Is there a complete gap above band 1 of a rectangular lattice with plane group pm?

An atom in the infinite continuum has H = −∇² + V with

V = −0.8 cos y + 1.5 sin y + 0.8 cos x sin y.

The coordinates are the phases bᵢ·r of the cell's reciprocal basis, so ∇² = ∂x² + 0.75∂y², with energies in units of ħ²b₁²/2m. Reciprocal vectors G = (h, j) have integer entries, and |G|² = h² + 0.75j². Bound Δ = min E₂(k) − max E₁(k), over the whole Brillouin zone of the primitive cell.

Bounds are rounded outwards (lower ones down, upper ones up), and squared distances are rounded up. Percentages and bounds on Δ come from the printed numbers, unless marked “before rounding” or “by slope”.

Term by term V ≥ −(0.8×1 + 1.5×1 + 0.8×1) = −3.1, and subdividing the cell proves V ≥ v = −2.44. Treated as separate oscillators (uncertified), the wells give Δ ≈ 1.2.

well at (in units of π) | per primitive cell | V | curvatures κ | quanta √(2κ) | lowest level
(0, 1.61) | 1 | −2.44 | 0.756, 1.83 | 1.23, 1.91 | −0.87

Symmetry and time reversal leave 1/4 of the zone, a quadrilateral with corners Γ = (0, 0), Y = (0, 1/2), X = (1/2, 0) and S = (1/2, 1/2), where |k|² ≤ 7/16. Plane waves up to a cutoff give upper bounds. On the rest H(k) ≥ d(G) = (|G| − |k|max)² − 2.44. If every d exceeds 0.1, subtracting Σ V|G⟩⟨G|V/(d − 0.1) over them (Schur) gives a lower matrix, whose levels below 0.1 are lower bounds at every k. Where a coarse search puts the edges, the two matrices give:

G² up to | waves | least d | E₁ at S | E₂ at X
3 | 11 | (√4 − 0.661)² − 2.44 ≈ −0.6 | ≤ −0.913, no lower bound | ≤ −0.441, no lower bound
6.75 | 23 | (√7 − 0.661)² − 2.44 ≈ 1.5 | [−1.050, −1.010] | [−0.508, −0.487]
13 | 51 | (√15.75 − 0.661)² − 2.44 ≈ 8.5 | [−1.021191, −1.021160] | [−0.492302, −0.492292]

With 51 waves, the symmetry points and corners show that Δ ≤ −0.492 + 1.022 = 0.53:

k | levels for V = 0 | E₁ | E₂
Γ | 0, 3/4 (×2) | [−1.101, −1.100] | [0.018, 0.019]
Y | 3/16 (×2) | [−1.099, −1.098] | [0.020, 0.021]
X | 1/4 (×2) | [−1.023, −1.022] | [−0.493, −0.492]
S | 7/16 (×4) | [−1.022, −1.021] | [−0.488, −0.487]

In between, use that H(k) − |k|² is affine in k. Cut the domain into six cells and freeze the lowest state of each centre. Its energy is at least E₁ and convex in k, so the corners prove E₁ ≤ −0.960:

corners | top Ritz value there
Γ, Y, (1/4, 1/4) | −1.050, −1.048, −1.050
Γ, (1/4, 0), (1/4, 1/4) | −1.081, −1.056, −1.040
(1/4, 0), X, (1/4, 1/4) | −1.053, −0.973, −1.037
(1/4, 1/4), Y, (1/4, 1/2) | −1.039, −1.079, −1.054
(1/4, 1/4), (1/4, 1/2), S | −1.036, −1.051, −0.972
(1/4, 1/4), X, S | −1.026, −0.962, −0.960

For E₂, cut the domain afresh, and in each cell add to the lower matrix a large multiple of the projector on the centre's lowest state. That has rank one, so the least eigenvalue μ is still at most E₂. For any point c, μ − |k − c|² is concave in k, so its least value at the corners bounds the whole cell. With rounded entries this gives E₂ ≥ −0.552:

corners | μ there | c | squared distance to c | least difference
Γ, Y, (1/4, 1/4) | 0.014, 0.017, −0.341 | (1/4, 1/4) | 0.110, 0.110, 0 | −0.341
Γ, (1/4, 0), (1/4, 1/4) | 0.005, −0.335, −0.333 | (0.25, 0.12) | 0.074, 0.011, 0.013 | −0.346
(1/4, 0), X, (1/4, 1/4) | −0.339, −0.535, −0.337 | X | 0.063, 0, 0.110 | −0.535
(1/4, 1/4), Y, (1/4, 1/2) | −0.333, 0.007, −0.331 | (0.25, 0.37) | 0.011, 0.076, 0.013 | −0.344
(1/4, 1/4), (1/4, 1/2), S | −0.337, −0.334, −0.530 | S | 0.110, 0.063, 0 | −0.530
(1/4, 1/4), X, S | −0.367, −0.506, −0.501 | (0.5, 0.24) | 0.063, 0.044, 0.051 | −0.552

Conversely, E₁ ≥ −1.021191 at S and E₂ ≤ −0.492292 at X, so Δ ≤ 0.528899. The slack is the distance to that, as a share of its size. Now bisect the worst cell repeatedly, each half keeping its parent's bound if that is better. Here the corner values and distances aren't rounded. For comparison, the last column uses only that √(E + 2.44) has slope at most 1 in k, with at least as many cells.

cells | max E₁ ≤ | min E₂ ≥ | Δ ≥ | slack | time | Δ ≥, by slope
2 + 2 | −0.889 | −0.592 | 0.297 | 44% | 11 ms | −1.262
6 + 6 | −0.960 | −0.550 | 0.410 | 22% | 48 ms | −0.593
24 + 24 | −1.013 | −0.498 | 0.515 | 2.6% | 0.2 s | 0.050
100 + 100 | −1.02093 | −0.49231 | 0.52862 | 0.053% | 0.96 s | 0.334
400 + 100 | −1.021160 | −0.492309 | 0.528851 | 0.0091% | 2.1 s | 0.452

So 0.528851 ≤ Δ ≤ 0.528899, and the gap is complete. Before rounding, the cutoff's uncertainty in the two levels behind the upper bound makes up 85% of this interval. Discarding the cells whose bounds rule them out puts the maximum within 0.097 of S and the minimum within 0.035 of X, up to symmetry, so the gap is indirect. The oscillator estimate is about 2.3 times the gap.

The same proof at other depths gives:

V scaled by | max E₁ | min E₂ | Δ
0.25 | [0.140, 0.143] | [0.175, 0.177] | [0.032, 0.037]
0.5 | [−0.215, −0.214] | [−0.003, 0.000] | [0.211, 0.215]
0.75 | [−0.606, −0.605] | [−0.232, −0.231] | [0.373, 0.375]
1 | [−1.021191, −1.021160] | [−0.492309, −0.492292] | [0.528851, 0.528899]